A spin glass with unequal bonds on the checkerboard lattice, repeating every 18 sites

The infinite checkerboard lattice consists of the integer points (x, y) with x + y odd, with metric R² = x² + y². Only symmetries that also keep the grid of points with x and y both even count. Spins σ = ±1 have H = −Σ J σσ′, with bonds on the pairs at R² = 2 and those at 4 with a grid point at their midpoint. The couplings have periods (6,0) and (0,6). A cell's sites are a (1,0), b (3,0), c (5,0), d (0,1), e (2,1), f (4,1), g (1,2), h (3,2), i (5,2), j (0,3), k (2,3), l (4,3), m (1,4), n (3,4), o (5,4), p (0,5), q (2,5), r (4,5). Two letters name a bond, which may cross into the next cell. Unless listed, J = 1.

Sample 1: J = −1 on ad, cr, dp, eh, fl, gj, ij, nq, op; J = −2 on cp, jm, mo, mq; J = 2 on ae, dj, fr, gh, hk, jo, kn, lr; J = −3 on nr; J = 3 on aq, bc, be, cf, di, km, lo, or.
Sample 2: J = −1 on aq, br, cf, eh, gi, mo; J = −2 on di, gh, mp, or; J = 2 on cp, ek, gj, jo, jp, kq, mn, op; J = −3 on ae; J = 3 on ab, be, dg, dj, fi, gk, ij, ln, mq.
Sample 3: J = −1 on ab, bf, bq, dj, eq, fh, hk, kn, mn, mo, nq; J = −2 on ek, jp, km, no; J = 2 on dg, gh, gj, jo, mq; J = −3 on ap, mp; J = 3 on ad, be, br, cd, dp, eh, fi, jm, lr, nr.
Sample 4: J = −1 on ac, ae, br, cp, fr, gj, mq, nq; J = −2 on gi, km, ln; J = 2 on ab, di, dj, dp, hi, hl, ij, jm, jp, kq, mp; J = −3 on cf, il, op; J = 3 on aq, be, eq, fi, gh.

Bound each sample's ground-state energy per cell, E₀, over all configurations of the infinite lattice.

Per cell, E = −S + 2W, where S is the sum of the strengths |J|, and W is that sum over the broken (positive) terms. A loop with a negative product of J is frustrated: it must break a bond. If such loops are weighted so that those through each term add to at most its strength, their total weight is at most W. Those tried here repeat no letter, and loops must close in the infinite lattice.

Sample 1 has S = 84. Its shortest candidates have 3 terms (acd, acp, bcr, cfr, dgj, dij, egh, ehk, fhl, fil, jmp, jop, kmq, knq, lnr, nor), and the best weights give W ≥ 10. Breaking ac, cr, dg, eh, fl, ij, jp, kq, ln, no in every cell would pay for these, but gives apmq no break. Allowing up to 4, 5 terms (37, 75 candidates) gives 11, 12.
The certificate puts weight 1 on acd, cfr, dgj, dij, ehk, fil, jop, kmq, lnr, nor, apmq, hknrl. So E₀ ≥ −84 + 2·12 = −60.
Setting σ = +1 only on j, l, o, q, r, and reversing all spins with each step of (0,6), breaks ad, ap, cr, dj, eh, hl, il, jp, kq, ln, no, so W = 12 and E₀ = −60. The shortest loops proved 83% of W.

Sample 2 has S = 86. Its shortest candidates have 3 terms (abe, abq, bcf, bcr, bfr, cfr, dij, ehk, ghk, gij, jmo, jmp, lor, nor), and the best weights give W ≥ 12. Breaking ab, bc, di, fr, gi, hk, jm, lo, no in every cell would pay for these, but gives adge no break. Allowing up to 4, 5 terms (28, 62 candidates) gives 13, 16.
The certificate puts weight 2 on dij; 1 on abe, ehk, gij, jmo, lor, nor, abeq, adgke, abqmp, acdge, gjpmk, ghlnk; 1/2 on bfr, bcf, bcr, cfr. So E₀ ≥ −86 + 2·16 = −54.
Setting σ = +1 only on a, d, g, j, p, and reversing all spins with each step of (6,0), breaks ab, br, cf, di, eg, eh, gi, gk, jm, or, so W = 16 and E₀ = −54. The shortest loops proved 75% of W. A ground state can break terms with spare strength only at zero density, and here these are be, cp, dg, dj, dp, fh, fi, fl, gh, hi, il, jo, jp, kq, ln, mn, mq, nq, op.

Sample 3 has S = 87. Its shortest candidates have 3 terms (abe, acp, adp, aeq, bcf, bfr, dgj, dij, egk, fhi, fhl, ghk, jmo, jop, kmn, kmq, lno, nor), and the best weights give W ≥ 14. Breaking ae, ap, bf, dj, fh, gk, kn, kq, ln, mo, op, or in every cell would pay for these, but gives lonr no break. Allowing up to 4, 5, 6 terms (37, 69, 239 candidates) gives 14, 15, 17.
The certificate puts weight 3 on adp; 1 on aeq, bcf, dgj, fhi, ghk, jmo, jop, kmq, nor, kmqn, lonr, abegdc, cpjilr, ghlnmj. So E₀ ≥ −87 + 2·17 = −53.
Setting σ = +1 only on j, k, m, q breaks ab, ap, aq, bf, fh, gj, gk, ij, jo, km, no, so W = 17 and E₀ = −53. The shortest loops proved 82% of W. Strength is spare on be, bq, br, cd, di, eh, ek, fi, fl, fr, gi, jm, lr, mp, nr.

Sample 4 has S = 84. Its shortest candidates have 3 terms (abe, acd, aeq, bcf, bcr, cdp, dgi, dgj, fil, hil, jop, kmn, knq, lno, lnr, mop), and the best weights give W ≥ 12. Breaking ae, bc, cd, dg, fl, hi, jo, kn, lo, lr, mo in every cell would pay for these, but gives apmq no break. Allowing up to 4, 5, 6 terms (37, 67, 209 candidates) gives 13, 14, 15.
The certificate puts weight 2 on hil; 1 on aeq, bcr, dgi, fil, jop, kmn, lnr, lno, mop, cdif, apjmq, abegjd, acpmkq. So E₀ ≥ −84 + 2·15 = −54.
Setting σ = +1 only on c, d, j, m, n, o, p, r, and reversing all spins with each step of (6,0), breaks ac, ad, ae, ap, bc, cd, dg, il, jo, kn, lo, lr, mo, so W = 15 and E₀ = −54. The shortest loops proved 80% of W. Strength is spare on ab, be, bf, bq, cf, dj, dp, eh, ek, eq, fh, fi, fr, gh, gi, gk, hk, ij, jm, kq, nq, op, or.

All this took 2 s.